A parabolic quantum dot with Dresselhaus coupling in a magnetic field

An electron in the continuum plane has H = ½π² + 1.125r² + (1/3)(σ_xπ_x − σ_yπ_y), with π = p + 2(−y, x) for a field B = 4, Pauli matrices σ and ħ = m = e = 1. Enclose E, the lowest level with J = L_z − σ_z/2 = 1/2.

Bounds, including intermediate ones, are rounded outwards (lower ones down, upper ones up). Relative gaps and percentages come from the printed numbers.

The Fock–Darwin frequencies are Ω = √(2.25 + 4) = 2.5 and Ω ± B/2 = 4.5 and 0.5. With n₊ and n₋ circular quanta, L_z = n₊ − n₋ and the energy is 2.5 + 4.5n₊ + ½n₋. The coupling raises n₊ while turning ↓ to ↑, with the squared element (1/3·4.5)²(n₊ + 1)/2.5 = 0.9(n₊ + 1), and raises n₋ while turning ↑ to ↓, with (1/90)(n₋ + 1). The sector is a chain with energies aᵢ and bonds bᵢ from i to i + 1:
i | n₊, n₋, spin | aᵢ | bᵢ²
0 | 0, 0, ↓ | 2.5 | 0.9
1 | 1, 0, ↑ | 7 | 1/90
2 | 1, 1, ↓ | 7.5 | 1.8
3 | 2, 1, ↑ | 12 | 1/45
4 | 2, 2, ↓ | 12.5 | 2.7
5 | 3, 2, ↑ | 17 | 1/30

Read as a gauge field, the coupling costs 1/9, and the diamagnetic inequality gives H ≥ 1.5 − 1/9 = 25/18. Completing a square on each mode instead leaves 2.5 − 0.2 for ↓ and 2.5 − 1/45 for ↑, so H ≥ 2.3.

Cutting the chain gives upper bounds. For lower bounds, Cauchy–Schwarz trades each bond b of the tail for shifts −w and −b²/w of its two sites. If the tail then stays above ε, there are at most as many levels below ε as negative pivots dᵢ = aᵢ − ε − bᵢ²/dᵢ₊₁.

Keep 3 sites, with w alternating between 0.19 and 0.0023 from b₂ on. Site 3 becomes 12 − 0.0023 − 1.8/0.19 ≥ 2.5240157, and site 4 becomes 12.5 − 0.19 − (1/45)/0.0023 ≥ 2.6481642. Every two sites these rise by 0.26 and 0.17. At ε = 2.3080896:
  d₂ = 5.1919104 − 0.19 ≈ 5.00191
  d₁ = 4.6919104 − (1/90)/5.00191 ≈ 4.68968903
  d₀ = 0.1919104 − 0.9/4.68968903 ≈ 0.000000021
With no negative pivots, E ≥ 2.3080896. The plain cut at ε = 2.3080929 has
  d₂ = 5.1919071
  d₁ = 4.6919071 − (1/90)/5.19191 ≈ 4.68976702
  d₀ = 0.1919071 − 0.9/4.68976702 ≈ −0.000000088
With one negative pivot, E ≤ 2.3080929.

Keep 4 sites, with w alternating between 0.0023 and 0.19 from b₃ on. Site 4 becomes 12.5 − 0.19 − (1/45)/0.0023 ≥ 2.64816425120, and site 5 becomes 17 − 0.0023 − 2.7/0.19 ≥ 2.78717368421. Every two sites these rise by 0.17 and 0.26. At ε = 2.30808969371:
  d₃ = 9.69191030629 − 0.0023 ≈ 9.68961031
  d₂ = 5.19191030629 − 1.8/9.68961031 ≈ 5.006144322
  d₁ = 4.69191030629 − (1/90)/5.006144322 ≈ 4.689690811526
  d₀ = 0.19191030629 − 0.9/4.689690811526 ≈ 0.0000000000097
With no negative pivots, E ≥ 2.30808969371. The plain cut at ε = 2.30808969449 has
  d₃ = 9.69191030551
  d₂ = 5.19191030551 − 1.8/9.69191 ≈ 5.0061884
  d₁ = 4.69191030551 − (1/90)/5.0061884 ≈ 4.68969083029
  d₀ = 0.19191030551 − 0.9/4.68969083029 ≈ −0.0000000000025
With one negative pivot, E ≤ 2.30808969449.

In exact arithmetic, with gaps relative to the oscillator energy 2.5:
sites | first w | lower | upper | relative gap | seconds
1 | 0.2 | 2.29 | 2.51 | 0.088 | 0.03
2 | 0.0023 | 2.308086 | 2.308177 | 3.6e-5 | 0.04
3 | 0.19 | 2.3080896 | 2.3080929 | 1.3e-6 | 0.04
4 | 0.0023 | 2.30808969371 | 2.30808969449 | 3.1e-10 | 0.03

The eigenstate's weights on sites 0 to 3 are about 0.96067, 0.03931, 1.7e-5 and 3.3e-7 (uncertified). They give ⟨σ_z⟩ ≈ −0.921. Second-order perturbation theory from site 0 gives 2.5 − 0.9/4.5 ≈ 2.30000, which is below the best lower bound by 0.32% of 2.5.

The lowest level at six values of J:
J | without the coupling | lower | upper
3/2 | 7 | 6.63020 | 6.63021
1/2 | 2.5 | 2.30808 | 2.30809
−1/2 | 2.5 | 2.46847 | 2.46848
−3/2 | 3 | 2.94156 | 2.94157
−5/2 | 3.5 | 3.41768 | 3.41769
−7/2 | 4 | 3.89599 | 3.89600
Of these, J = 1/2 is the lowest. Any other J has n₊ ≥ 2 or n₋ ≥ 4, so its quanta carry at least 2. Completing squares with a share 0.3 of that energy absorbs the coupling, and leaves at least 2.5 + 0.7·2 + min(−0.2/0.3, −(1/45)/0.3) ≥ 3.233, so J = 1/2 is the ground state.